# A lower bound for every wave function made of electron pairs in fixed orbitals: 4 electrons in 4 orbitals of adenine with its C4–H13 bond stretched to 1.40 Å

Adenine (C₅H₅N₅, SMILES Nc1ncnc2[nH]cnc12, with its heavy atoms numbered from the left), with its C4–H13 bond stretched from 1.08 to 1.40 Å. Bond lengths in Å: N3–C4, C4–N5 1.32; N5–C6 1.33. We keep 4 electrons in 4 localized RHF/6-31G orbitals, and freeze the other 66. Filled in the mean field: 1 = π(C4–N5–C6), 2 = σ(C4–H13). Empty: 3 = σ*(C4–H13), 4 = π*(N3–C4–N5). Only h_pp and the Coulomb and exchange integrals are kept, as no others matter below.

H = Σ h_pq E_pq + ½ Σ (pq|rs) (E_pq E_rs − δ_qr E_ps), where E_pq = a†_p↑ a_q↑ + a†_p↓ a_q↓. It is defined by these rounded integrals, in units of 10 millihartree, with h_pq = h_qp and (pq|rs) = (qp|rs) = (rs|pq). Any others are zero.
h11 = −154, h22 = −177, h33 = −120, h44 = −120
(11|11) = 48, (11|22) = 29, (11|33) = 29, (11|44) = 39, (22|22) = 61, (22|33) = 58, (22|44) = 39, (33|33) = 60, (33|44) = 39, (44|44) = 47
(12|12) = 1, (13|13) = 1, (14|14) = 9, (23|23) = 16, (24|24) = 3, (34|34) = 2

Proved bounds are rounded outwards, the gaps between them come from the printed numbers, and a number after “at most” is rounded up. Means, estimates and other approximate numbers below are rounded one at a time, so a list of them can miss its exact total in the last digit, and one that shows as zero may just be small.

Let E be the lowest energy of 4 electrons among states in which each of these orbitals is either empty or doubly occupied (seniority zero). They include perfect pairing, the antisymmetrized geminal power and pair coupled cluster in these orbitals, so a lower bound on E limits the expectation value of H in any of those wave functions.

## Pairs as hard-core bosons

Let b_p = a_p↓ a_p↑ and N_p = b_p†b_p, which is 0 or 1. The b of different orbitals commute, and b_p b_p† = 1 − N_p. On these states
H = Σ_p (2 h_pp + (pp|pp)) N_p + Σ_{p<q} (4 (pp|qq) − 2 K_pq) N_p N_q + Σ_{p<q} K_pq (b_p†b_q + b_q†b_p),
with K_pq = (pq|pq). Count departures from the mean-field state Φ by x_i = 1 − N_i for its filled orbitals and x_a = N_a for its empty ones. Then the first two sums are
D = −439 + 146 x1 + 179 x2 + 134 x3 + 95 x4 + 114 x1x2 − 114 x1x3 − 138 x1x4 − 200 x2x3 − 150 x2x4 + 152 x3x4

## A trial state

Moving a pair from i to a raises D by some Δ. If that were the only excitation, it would have the amplitude −t, with t = K/(Δ/2 + √(Δ²/4 + K²)), and would lower the energy by K t. These are the main ones.

| i → a | K | Δ | t | K t |
| --- | --- | --- | --- | --- |
| 1 → 3 | 1 | 166 | 0.006 | 0.01 |
| 1 → 4 | 9 | 103 | 0.087 | 0.78 |
| 2 → 3 | 16 | 113 | 0.139 | 2.22 |
| 2 → 4 | 3 | 124 | 0.024 | 0.07 |

Tuning the amplitudes numerically for the lowest energy gives
ψ = exp(−0.09 b4†b1 − 0.14 b3†b2 − 0.02 b4†b2) Φ.
Summing exactly over its 5 configurations gives ⟨x⟩ ≈ (0.008, 0.020, 0.019, 0.008). D has the mean −435.95 and the hops −6.10, both rounded up, so E ≤ −442.05.

## A nearly linear bound on D

The squares will need a positive multiple of each x, so first get rid of most of D's products. They are large, but they are nearly those of the square of the total charge. With y_i = −x_i and y_a = x_a, the sum Σ y is zero, so we may subtract (Σ λ_p y_p)(Σ y). That takes λ_p + λ_q from the coefficient of each y_p y_q, and λ_p from that of x_p, as x² = x. If every y_p y_q had the same coefficient, taking each λ to be half of it would remove them all. In general we tune the λ numerically for the best final bound, together with the bounds on the products that remain. That tuning allows the square of any combination of the b, or of the b†, and not only the simpler squares in the next section. Tuning the λ, with general squares and nothing rounded, reaches a lower bound of about −442.07 (computed, not proved). With
λ = (32, 82, 82, 70),
D = −439 + 114 x1 + 97 x2 + 52 x3 + 25 x4 − 36 x1x4 − 36 x2x3 + 2 x2x4
Keep each positive product k_ia x_i x_a whose filled and empty orbitals are joined by a hop, and drop the other positive products. Bound each negative one by its own x, using x_p (1 − x_q) ≥ 0:
−36 x1x4 ≥ −36 x1, −36 x2x3 ≥ −36 x3
That leaves
D ≥ −439 + 78 x1 + 97 x2 + 16 x3 + 25 x4 + 2 x2x4

## Squares that vanish to first order

To first order in its amplitudes, a state like ψ is annihilated by B_i = b_i† + Σ_a t_ia b_a† and by B_a = b_a + Σ_i t_ia b_i. Subtract Σ z_p B_p†B_p from H. Subtract the square of b_i†b_a + t_ia too, with the weight k_ia, which uses up a kept product and costs k_ia t_ia². That removes the hop between i and a exactly if t_ia = K_ia/(z_i + z_a + k_ia). The squares of the B also contain z_p x_p + r_p (1 − x_p), where r_p = Σ_q z_q t_pq², which we round up, and the r are what lowers the bound. A hop c between two filled or two empty orbitals becomes a square when |c| (x_p + x_q) is added, so that is taken from the x too. The z should be as large as all this allows. Subtracting μ Σ y trades the filled orbitals' coefficients against the empty ones'. The numerically tuned value μ = −31 leaves room for
z = (46.6, 66.1, 46.5, 54.6)
B1 = b1† + (1/93.1) b3† + (9/101.2) b4†
B2 = b2† + (16/112.6) b3† + (3/122.7) b4†
B3 = b3 + (1/93.1) b1 + (16/112.6) b2
B4 = b4 + (9/101.2) b1 + (3/122.7) b2

The squares' cross terms also change the hops between two filled or two empty orbitals, to c = K_pq − Σ_s z_s t_ps t_qs. The table below adds up their unrounded sizes for each orbital, and rounds up. The c are about
0.81 for 1–2, 1.73 for 3–4

| orbital | coefficient of x, with μ | z | r | sizes of its leftover hops | what is left |
| --- | --- | --- | --- | --- | --- |
| 1 | 47 | 46.6 | 0.438 | 0.82 | 0.018 |
| 2 | 66 | 66.1 | 0.972 | 0.82 | 0.052 |
| 3 | 47 | 46.5 | 1.341 | 1.73 | 0.111 |
| 4 | 56 | 54.6 | 0.409 | 1.73 | 0.079 |

No leftover is negative. The terms k t² add up to at most 0.002. Hence E ≥ −439 − 0.438 − 0.972 − 1.341 − 0.409 − 0.002 = −442.162.

The lower bound is at most 0.12 below the upper bound. Evaluating each nonnegative part in ψ shows where that slack lies.

| part | slack |
| --- | --- |
| the squares for the filled orbitals | 0.01 |
| the squares for the empty orbitals | 0.01 |
| the squares for the leftover hops | 0.08 |
| the squares of the b_i†b_a + t | 0.00 |
| the products that were dropped or bounded | 0.00 |
| the leftover terms in x, and rounding | 0.01 |
| rounding of the total and of the rows above | 0.01 |

## Putting the other hops to work

A hop K between two filled or two empty orbitals was paid for by the plain square of b_p + b_q or its adjoint, which doesn't vanish on ψ. Use the square of B_p + B_q instead. It pays for part of the main hops as well, and should win back up to about K Σ_s (t_ps + t_qs)².

| hop | K | estimated gain |
| --- | --- | --- |
| 1–2 | 1 | 0.04 |
| 3–4 | 2 | 0.08 |

Do this for 1–2 and 3–4. So subtract Σ Z_pq B_p†B_q, where the matrix Z has z on its diagonal and these K off it, and is positive definite. The amplitudes must now solve Σ_j Z_ij t_ja + Σ_b t_ib Z_ba + k_ia t_ia = K_ia, and r_p = Σ t_pq Z_qs t_sp. With μ = −31, take
z = (47.2, 66.7, 48, 56.1)
B1 = b1† + 0.0072 b3† + 0.0868 b4†
B2 = b2† + 0.1391 b3† + 0.0211 b4†
B3 = b3 + 0.0072 b1 + 0.1391 b2
B4 = b4 + 0.0868 b1 + 0.0211 b2

The squares' cross terms also change the hops between two filled or two empty orbitals, to c = K_pq − Z_pq − Σ t_ps Z_su t_uq. The table below adds up their unrounded sizes for each orbital, and rounds up. The c are about
−0.18 for 1–2, −0.24 for 3–4

| orbital | coefficient of x, with μ | z | r | sizes of its leftover hops | what is left |
| --- | --- | --- | --- | --- | --- |
| 1 | 47 | 47.2 | 0.428 | 0.18 | 0.048 |
| 2 | 66 | 66.7 | 0.966 | 0.18 | 0.086 |
| 3 | 47 | 48 | 1.296 | 0.24 | 0.056 |
| 4 | 56 | 56.1 | 0.389 | 0.24 | 0.049 |

No leftover is negative. Rounding the amplitudes leaves hops between filled and empty orbitals whose sizes add up to at most 0.01. The terms k t² add up to at most 0.001. Hence E ≥ −439 − 0.428 − 0.966 − 1.296 − 0.389 − 0.01 − 0.001 = −442.09.

The lower bound is at most 0.04 below the upper bound. Evaluating each nonnegative part in ψ shows where that slack lies.

| part | slack |
| --- | --- |
| the squares for the filled orbitals | 0.01 |
| the squares for the empty orbitals | 0.00 |
| the squares for the leftover hops | 0.01 |
| the squares of the b_i†b_a + t | 0.00 |
| the products that were dropped or bounded | 0.00 |
| the leftover terms in x, and rounding | 0.02 |

## Testing a natural-orbital functional

Piris's functional PNOF7 prescribes the means of x_p x_q and b_p†b_q directly, without a wave function. Pair the orbitals as 1–4 and 2–3, and let φ_p = √(⟨x_p⟩(1 − ⟨x_p⟩)). The two orbitals of a pair are excited together, with ⟨b_i†b_a⟩ = −φ_i. Orbitals of different pairs are excited independently, and yet have ⟨b_p†b_q⟩ = −φ_p φ_q. With ⟨x⟩ = 0.009 and 0.02 for the pairs, which is near its minimum, and 0 for any other orbital, its energy is about −442.18. That is below the bound, so no paired state has these means, and some part of the proof must be negative for them.

| part | value for PNOF7 |
| --- | --- |
| the squares for the filled orbitals | −0.05 |
| the squares for the empty orbitals | −0.08 |
| the squares for the leftover hops | 0.02 |
| the squares of the b_i†b_a + t | 0.00 |
| the products that were dropped or bounded | 0.00 |
| the leftover terms in x, and rounding | 0.02 |

## Result

So −442.09 ≤ E ≤ −442.05 is proved for this Hamiltonian. The window is 0.04 wide (about 0.40 millihartree), against the 3.05 by which the upper bound lies below the mean-field determinant. Diagonalizing in floating point gives E ≈ −442.06, which isn't part of the proof.